A quantum dot of 14 unit cubes in two layers

Layer 1:
· A B C
D E F ·
G H · ·

Layer 2:
· I J ·
· K L ·
M N · ·

Layers are stacked along z, with x to the right and y up the page. Bound the lowest eigenvalue λ of the continuum −∇² in the union of A to N, with ψ = 0 on its surface. How much does λ rise when one cube is removed?

Bounds, including those on each rise, are rounded outwards (lower ones down, upper ones up). Gaps and rises come from the printed bounds.

Enlarging the dot lowers λ, so the enclosing 4×3×2 box gives λ ≥ π²(1/16 + 1/9 + 1/4) ≥ 4.180. The ball of the same volume 14, with a radius just under 1.4952, lies lower too (Faber–Krahn), so λ ≥ π²/1.4952² ≥ 4.414. Along a wall-to-wall chord of length ℓ, the kinetic energy is at least π²/ℓ² per unit probability. Summed over the axis-parallel chords through a point, 1/ℓ² is 1/9 + 1/9 + 1/4 = 17/36 in A and E; 1/9 + 1/4 + 1/4 = 11/18 in B, F, H, I, K and N; 1/4 + 1/4 + 1/4 = 3/4 in G, J and L; 1/9 + 1/4 + 1 = 49/36 in D; 1/4 + 1/4 + 1 = 3/2 in M; 1/9 + 1 + 1 = 19/9 in C. So λ ≥ 17π²/36 ≥ 4.660.

A plane section, which costs at least its own lowest level (certified separately), can replace two of the chords. Each cube then pays for its section and for the chord normal to it.

normal | sections and their lower bounds | a cheapest cube | λ ≥
x | AEHIKN 3.56; BFJL 4.93; DGM 9.58; C 19.73 | A: 3.56 + π²/9 | 4.65
y | ABCIJ, DEFKL 4.69; GHMN 4.93 | A: 4.69 + π²/9 | 5.78
z | ABCDEFGH 3.62; IJKLMN 4.66 | A: 3.62 + π²/4 | 6.08

The inscribed 2×2×2 box ABEFIJKL gives λ ≤ 3π²/4 ≤ 7.403. A better trial state mixes the normalized ground states of four boxes, each extended by zero: u₁ on ABEFIJKL (2×2×2, level 7.403), u₂ on AEHIKN (1×3×2, level 13.44), u₃ on DEGH (2×2×1, level 14.81) and u₄ on ABC (3×1×1, level 20.84). Where they overlap, (∫uᵢuⱼ, ∫∇uᵢ·∇uⱼ) is (0.486, 2.94) for u₁u₂; (0.0608, −0.150) for u₁u₃; (0.291, 1.77) for u₁u₄ and u₂u₃; (0.0769, 0.359) for u₂u₄. These are rounded to the safe side, and ψ = 20u₁ + 2u₂ + 2u₃ + u₄ has ∫ψ² ≥ 467.0196 and ∫|∇ψ|² ≤ 3404.636, so λ ≤ 7.291.

Hersch's method gives each shared face its own number p, and adds p∫ψ² over that face to the energy on one side and −p∫ψ² on the other, which changes nothing in total. Each cube then separates into intervals with these Robin coefficients at their ends (∞ at walls), and λ is at least the lowest cube's level. The table gives each interval's two coefficients and its ground state, with rounded constants and coordinates measured within the cube, and adds up the exact levels, each rounded down.

cube | x ends: ground state | y | z | level ≥
A | (∞, 0.1): sin(1.63x) | (−0.5, ∞): sin(1.17(1−y)) | (∞, 0): sin(πz/2) | 2.66 + 1.35 + 2.46 = 6.47
B | (−0.1, 3.6): sin(1.17(1−x) + 0.31) | (−0.1, ∞): sin(1.50(1−y)) | (∞, 0.2): sin(1.69z) | 1.37 + 2.26 + 2.85 = 6.48
C | (−3.6, ∞): sinh(3.59(1−x)) | (∞, ∞): sin(πy) | (∞, ∞): sin(πz) | −12.93 + 9.86 + 9.86 = 6.79
D | (∞, −2.4): sinh(2.36x) | (−0.1, ∞): sin(1.50(1−y)) | (∞, ∞): sin(πz) | −5.56 + 2.26 + 9.86 = 6.56
E | (2.4, 0.5): sin(1.39x + 0.53) | (1.3, 0.5): cos(1.21y − 0.82) | (∞, 0.3): sin(1.74z) | 1.93 + 1.46 + 3.03 = 6.42
F | (−0.5, ∞): sin(1.17(1−x)) | (∞, 0.1): sin(1.63y) | (∞, 0): sin(πz/2) | 1.35 + 2.66 + 2.46 = 6.47
G | (∞, −1.1): sinh(0.553x) | (∞, 0.1): sin(1.63y) | (∞, 1): sin(2.03z) | −0.31 + 2.66 + 4.11 = 6.46
H | (1.1, ∞): sin(2.06(1−x)) | (∞, −1.3): sinh(0.978y) | (∞, 0.4): sin(1.79z) | 4.24 − 0.96 + 3.20 = 6.48
I | (∞, −0.1): sin(1.50x) | (−0.3, ∞): sin(1.35(1−y)) | (0, ∞): cos(πz/2) | 2.26 + 1.82 + 2.46 = 6.54
J | (0.1, ∞): sin(1.63(1−x)) | (−0.3, ∞): sin(1.35(1−y)) | (−0.2, ∞): sin(1.43(1−z)) | 2.66 + 1.82 + 2.05 = 6.53
K | (∞, 0.6): sin(1.88x) | (1.1, 0.3): cos(1.07y − 0.80) | (−0.3, ∞): sin(1.35(1−z)) | 3.53 + 1.14 + 1.82 = 6.49
L | (−0.6, ∞): sin(1.05(1−x)) | (∞, 0.3): sin(1.74y) | (0, ∞): cos(πz/2) | 1.10 + 3.03 + 2.46 = 6.59
M | (∞, −1.9): sinh(1.80x) | (∞, ∞): sin(πy) | (−1, ∞): (1−z) | −3.24 + 9.86 = 6.62
N | (1.9, ∞): sin(2.27(1−x)) | (∞, −1.1): sinh(0.553y) | (−0.4, ∞): sin(1.26(1−z)) | 5.14 − 0.31 + 1.59 = 6.42

Hence λ ≥ 6.42, set by E and N, which beats the planes' 6.08. Subdividing tightens this. Each row below uses the optimal p on its grid for the lower bound, and Rayleigh–Ritz with piecewise triquadratic functions for the upper one. Graded parts grow as 1:3:5 from both ends.

parts per side | numbers p | functions | lower | upper | gap/upper | time
1 | 21 | 45 | 6.50 | 7.07 | 8.1% | 20 ms
2 equal | 252 | 595 | 6.71 | 6.98 | 3.9% | 60 ms
4 equal | 2352 | 5895 | 6.83 | 6.96 | 1.9% | 0.7 s
4 graded | 2352 | 5895 | 6.863 | 6.947 | 1.2% | 0.8 s
6 graded | 8316 | 21275 | 6.900 | 6.943 | 0.62% | 7.0 s

Removing a cube can only raise λ. The same method encloses the new level, here for seven of the cubes, favouring the well-occupied ones, beside the (uncertified) probability that each held before. Rises are measured from [6.900, 6.943].

removed | probability | lower | upper | rise
A | 11% | 8.96 | 9.30 | 29% to 35%
E | 18% | 10.09 | 10.35 | 45% to 50%
F | 11% | 9.32 | 9.63 | 34% to 40%
J | 9.7% | 8.54 | 8.84 | 23% to 29%
K | 15% | 9.96 | 10.22 | 43% to 49%
L | 11% | 9.15 | 9.44 | 31% to 37%
N | 1.1% | 7.125 | 7.177 | 2.6% to 4.1%